Zero-point energy of FCP with the exact kinetic energy

In FCP, let ρ₁ and ρ₂ be the vectors from the central C to F and P, in units of 1.277 and 1.54 Å, and θ the angle between them. Put uᵢ = 1/|ρᵢ|, zᵢ = 1 − uᵢ and d = cos θ + 1. With the commonest isotopes and the centre of mass removed, in cm⁻¹,

H = −0.5441∇₁² − 0.2295∇₂² − (0.9281∇₁ + 0.7696∇₂)² + V₁ + V₂ + (0.5441u₁² + 0.2295u₂²)(28500d + 2100d²) + W,
V₁ = 335000z₁² − 251000z₁³ + 2000000z₁⁶,
V₂ = 548000z₂² − 642000z₂³ + 20000000z₂⁶,
W = 33000z₁z₂.

The potential was fitted to B3LYP/def2-TZVPP gradients near equilibrium, except for the sixth powers, which were added to keep each Vᵢ above most of its quadratic term. The rounded numbers define H. Bound the lowest of its levels E₀ ≤ E₁ ≤ … with zero angular momentum. All claims are about this model, not about experiment.

Bounds, including any figure marked "at least", are rounded outwards (lower ones down, upper ones up), and the coefficients of inequalities in the safe direction. Gaps and percentages come from the printed bounds.

Three steps lead to a solvable operator below H. The term with the sum of gradients is the central C atom's kinetic energy, which is nonnegative and is dropped. By Sturm's theorem V₁ ≥ 275000z₁² and V₂ ≥ 451000z₂². And completing squares, 33000z₁z₂ ≥ −11800z₁² − 23100z₂².

At zero angular momentum ψ depends only on the lengths ρᵢ and on c = cos θ, and on ρ₁ρ₂ψ each −∇ᵢ² acts as −∂²/∂ρᵢ² + uᵢ²L², with L² = −∂_c(1 − c²)∂_c. What is left therefore separates, since both bonds see the same angular operator L² + 28500d + 2100d². Its lowest levels λ are at least 238.32, 715.25 and 1191.61, as found in Legendre polynomials with the potential among high degrees replaced by its minimum.

Each bond is then a Kratzer problem k(−∂²/∂ρ² + λu²) + Dz², with levels D(1 − g/n²) for g = D/k and n = v + ½ + √(g + λ + ¼), v = 0, 1, …. For C–F, k = 0.5441 and D = 275000 − 11800 = 263200, so g ≈ 483735 and the lowest has n − √g ≈ 0.671486 and an energy of at least 507.48. For C–P, k = 0.2295 and D = 451000 − 23100 = 427900, so g ≈ 1864490 and the lowest has n − √g ≈ 0.587356 and an energy of at least 367.88. Adding the two bonds' energies at the same λ, for quanta (v₁, v₂, angular), gives E₀ ≥ 875.36 from (0, 0, 0), E₁ ≥ 1243.07 from (0, 0, 1), E₂ ≥ 1500.61 from (0, 1, 0) and E₃ ≥ 1609.77 from (0, 0, 2) (200 ms).

That bound on E₀ is 780 under the best upper bound below, or 47% of E₀. In the best trial state below (uncertified), the central atom's kinetic energy accounts for 500 of it, the lowered stretching curves for 111 and the cross terms for 16; the other 153 is gained by relaxing the state.

Temple's inequality needs a bound on E₁ above E₀ ≈ 1655.1, and 1243.07 is below it. Call the separable operator H₀. The levels of H₀ + t(H − H₀) rise with t, so a lower bound at one t holds at all larger t, and for H. If at some t a level's Ritz value is under the known bound on the next, Lehmann's method bounds that level and all lower ones from below. Starting from the separable state (0, 2, 0), with 520 functions (25 s):

t | known | Ritz value of the level beneath, at this t | new bounds
0.04 | E₈ ≥ 2124.5 | 2097.5 | E₇ ≥ 2097.4, E₆ ≥ 2097.4
0.08 | E₆ ≥ 2097.4 | 2052.8 | E₅ ≥ 2052.7
0.18 | E₅ ≥ 2052.7 | 2002.1 | E₄ ≥ 2002.1, E₃ ≥ 1989.6
0.38 | E₃ ≥ 1989.6 | 1956.9 | E₂ ≥ 1956.9
0.48 | E₂ ≥ 1956.9 | 1909.8 | E₁ ≥ 1909.7

Now take ρ₁^489 exp(−488ρ₁) ρ₂^818.1 exp(−817ρ₂) (1 − cos θ)^110 times a polynomial in ρ₁, ρ₂ and cos θ. All integrals are rational multiples of its norm (2.9 s). The Ritz energy ε is an upper bound, and with E₁ ≥ 1909.7 and the variance σ², Temple's lower bound is ε − σ²/(1909.7 − ε), provided that the denominator is positive.

degree | functions | ε | σ² | Temple's bound | gap/E₀
0 | 1 | 1753 | 224900 | 317 | 87%
2 | 10 | 1664 | 32770 | 1530 | 8.1%
4 | 35 | 1656 | 4209 | 1639 | 1.0%
6 | 84 | 1655.2 | 512.7 | 1653.1 | 0.13%
8 | 165 | 1655.13 | 63.05 | 1654.87 | 0.016%
10 | 286 | 1655.117 | 7.843 | 1655.085 | 0.0019%

So 1655.085 ≤ E₀ ≤ 1655.117 for FCP. The harmonic frequencies of this H are 1717.30, 800.80, 401.50 and 401.50, and half their sum, 1660.55, is too high by at least 5.4. The best state has ⟨z₁⟩ = 0.00364, ⟨z₂⟩ = 0.00230 and ⟨d⟩ = 0.0091, uncertified.

Gaps and ratios use the printed bounds unless stated. Intermediate decimals and uncertified values are each rounded from full precision. The final lower bound is the row of degree 10.